Weighted cluster bounds for the Kondo lattice model on the stacked honeycomb lattice at n = 3/4

Spin-½ electrons move on an infinite three-dimensional lattice with sites A and B in each cell. Each site i also has a localized spin ½, labelled i′. Each cell's bonds, with the far end's cell offset in brackets, are of two types:
  α: A–B, B–A(1,0,0), B–A(0,1,0), with t = 1
  β (between layers): A–A(0,0,1), B–B(0,0,1), with t = 0.25
Each site has five bonds.

  H = −Σ_bonds t T_ij + Σ_sites J_K S_i·S_i′,

with T_ij = Σ_σ (c†_iσ c_jσ + h.c.), n_i = n_i↑ + n_i↓ and S_i the spin at i. Here J_K = 6. There are n = 3/4 electrons per site, or 3/2 per cell, and e is the ground-state energy per site. How well do clusters of 2 to 6 sites, and stars, bound e from below?

Bounds are rounded outwards (lower ones down, upper ones up), and levels are rounded down unless marked “about”. Unless stated otherwise, gaps and percentages come from the printed numbers.

Single bonds. Sharing each site's terms equally among its bonds writes H − μ Σ n_i, with μ = −3.9, as a sum of two-site operators h.
  α, 3 per cell: h = −T_12 + 1.2(S_1·S_1′ + S_2·S_2′) + 0.78(n_1 + n_2). With N = 0 to 4 electrons the lowest levels are 0, −0.92, −0.9100, 0.64 and 3.12.
  β, 2 per cell: h = −0.25 T_12 + 1.2(S_1·S_1′ + S_2·S_2′) + 0.78(n_1 + n_2). The levels are 0, 0.48 − 0.05√229 ≥ −0.2767, −0.2756, 2.04 − 0.05√229 ≥ 1.2833 and 3.12.
A cell has ⟨Σ n_i⟩ = 1.5, so e ≥ [3 × (−0.92) + 2 × (−0.2767) − 3.9 × 1.5]/2 = −4.5817.

Stars. Give each site its own terms, with μ = −3.5, and half of each of its bonds. Its neighbours then enter through a single orbital 2, with hopping ½√(Σt²).
  Σt² = 3 × 1² + 2 × 0.25², so h = −√0.78125 T_12 + 6 S_1·S_1′ + 3.5 n_1, with lowest levels 0, −0.5 − 0.125√66 ≥ −1.5156, −1.3878, 3 − 0.125√1074 ≥ −1.0965 and 7 for N = 0 to 4.
So e ≥ [2 × (−1.5156) − 3.5 × 1.5]/2 = −4.1406.

Upper bounds come from trial states. Uncorrelated sites, filled at random so as to minimize just the on-site terms, have energy −3.375. A Fermi sea among frozen local spins in a doubled cell (a net spin of 0.12 per site, densities that differ by up to 0.41 on equivalent sites) gives e ≤ −1.9218. Separate rods holding 1/2 of the bonds, in matrix-product states of bond dimension 120, give e ≤ −3.7538. A gap is the distance from a lower bound to −3.7538, relative to the energy −3.375 + 3.7538 = 0.3788 gained over the uncorrelated sites.

Anderson's clusters. Averaging a ground state over the lattice's symmetries keeps its energy and gives equivalent terms equal means. All sites are equivalent. So if a cluster operator h has the same total coefficient, for each type of term, as one cell of H − μ Σ n_i, then 2e − 1.5μ = ⟨h⟩, which is at least the lowest level λ of h over all sectors of particle number and Sᶻ. Each bound has its own best μ, and a cluster's means refer to a mixture of the lowest states of h with the right density. The table gives the lower bound on e when each total is shared equally, and when the shares are optimized. Sites are named by position, so B100 is site B of cell (1,0,0).
row | sites | shape | bonds | largest sector | equal weights | optimized | gap | seconds
(a) | A000 B000 A001 | path | 1α 1β | 56 | −4.5157 | −4.3045 | 145% | <0.1
(b) | A000 B000 A001 B001 | 4-ring | 2α 2β | 346 | −4.2540 | −4.2540 | 132% | <0.1
(c) | A000 B000 B001 A010 | star | 2α 1β | 346 | −4.3249 | −4.1254 | 98% | 0.2
(d) | A000 B000 A001 B001 A010 | 4-ring, one dangling site | 3α 2β | 2252 | −4.1747 | −4.0998 | 91% | 2
(e) | A000 B000 B001 A010 A100 | star | 3α 1β | 2252 | −4.1884 | −4.0185 | 70% | 0.8
(f) | A000 B000 A001 B001 A010 A011 | two 4-rings | 4α 3β | 15184 | −4.1233 | −4.0739 | 85% | 39
(g) | B000 A001 B001 B002 A011 A101 | star | 3α 2β | 15184 | −4.2262 | −3.9986 | 65% | 42
With equal weights (g) loses to some smaller cluster. Optimized, (d) with 5 sites beats every equal-weight row. At equal size, optimized (c) beats (b), (e) beats (d) and (g) beats (f) despite having fewer bonds.

Number the sites as listed, from 1. Row (a) has bonds α 12, β 13. Its optimized weights, at μ = −3.31, round to
  h = −3 T_12 − 0.5 T_13 + 6.2 S_1·S_1′ + 5.38 S_2·S_2′ + 0.42 S_3·S_3′ + 3.3 n_1 + 3.18 n_2 + 0.14 n_3.
With 0, 1, 2, … electrons the lowest levels are about 0.00, −3.38, −3.644, −3.644, −3.12, 3.38, 13.24. The proved minimum gives e ≥ [−3.6442 − 3.31 × 1.5]/2 = −4.3046. A separate certificate, not shown, has less rounded coefficients, and its own minimum over all particle numbers gives −4.3045.

Row (c) has bonds α 12 24, β 23. Its optimized weights, at μ = −3.47, round to
  h = −3(T_12 + T_24)/2 − 0.5 T_23 + 5.4(S_1·S_1′ + S_4·S_4′)/2 + 6.3 S_2·S_2′ + 0.3 S_3·S_3′ + 3.48(n_1 + n_4)/2 + 3.24 n_2 + 0.22 n_3.
The levels are about 0.00, −2.71, −3.008, −3.046, −2.89, −2.38, 1.36, 5.21, 13.88. The proved minimum gives e ≥ [−3.0457 − 3.47 × 1.5]/2 ≥ −4.1254.

Row (e) has bonds α 12 24 25, β 23. In its certificate, at μ = −3.75, h is the sum over rows of the coefficient times the average of the operators.
operators | equal share | mean at equal shares (uncertified) | optimized coefficient, rounded
S_i·S_i′, total 12:
  S_1·S_1′, S_4·S_4′, S_5·S_5′ | 3/5 | −0.59 | 5.78
  S_2·S_2′ | 1/5 | −0.24 | 5.9
  S_3·S_3′ | 1/5 | −0.53 | 0.32
n_i, total 7.5:
  n_1, n_4, n_5 | 3/5 | 0.82 | 4.12
  n_2 | 1/5 | 0.58 | 3.15
  n_3 | 1/5 | 0.72 | 0.23
The terms that leave no choice add −3(T_12 + T_24 + T_25)/3 − 0.5 T_23.
The levels are about 0.00, −2.27, −2.36, −2.412, −2.412, −2.18, −1.64, 1.18, 4.00, 6.94, 15.00. The proved minimum gives e ≥ [−2.4125 − 3.75 × 1.5]/2 ≥ −4.0188. A separate certificate with less rounded coefficients gives −4.0185. Equal weights let ⟨S_2·S_2′⟩ exceed ⟨S_1·S_1′⟩ by 0.35, and the optimum brings both to about −0.54.

Reweighting (e) gains 0.1699, or 39% of its gap at equal weights. By the unrounded bounds of separate runs, reweighting only S_i·S_i′ gives 77% of that gain and only n_i gives 17%.

The gap 0.2647 of (e) splits among the terms of H by the difference of their uncertified means:
term | coefficient per site | mean in the bound | in the best trial state | part of the gap
T_ij on α bonds | −1.5 | 0.4780 | 0.3255 | 0.2288
T_ij on β bonds | −0.25 | 0.3374 | 0.0000 | 0.0844
S_i·S_i′ | 6 | −0.5362 | −0.5443 | −0.0486
These approximate parts add up to 0.2646.

Result: −3.9986 ≤ e ≤ −3.7538, a gap of 65%. The lower bound comes from row (g), by a separate certificate that is not shown.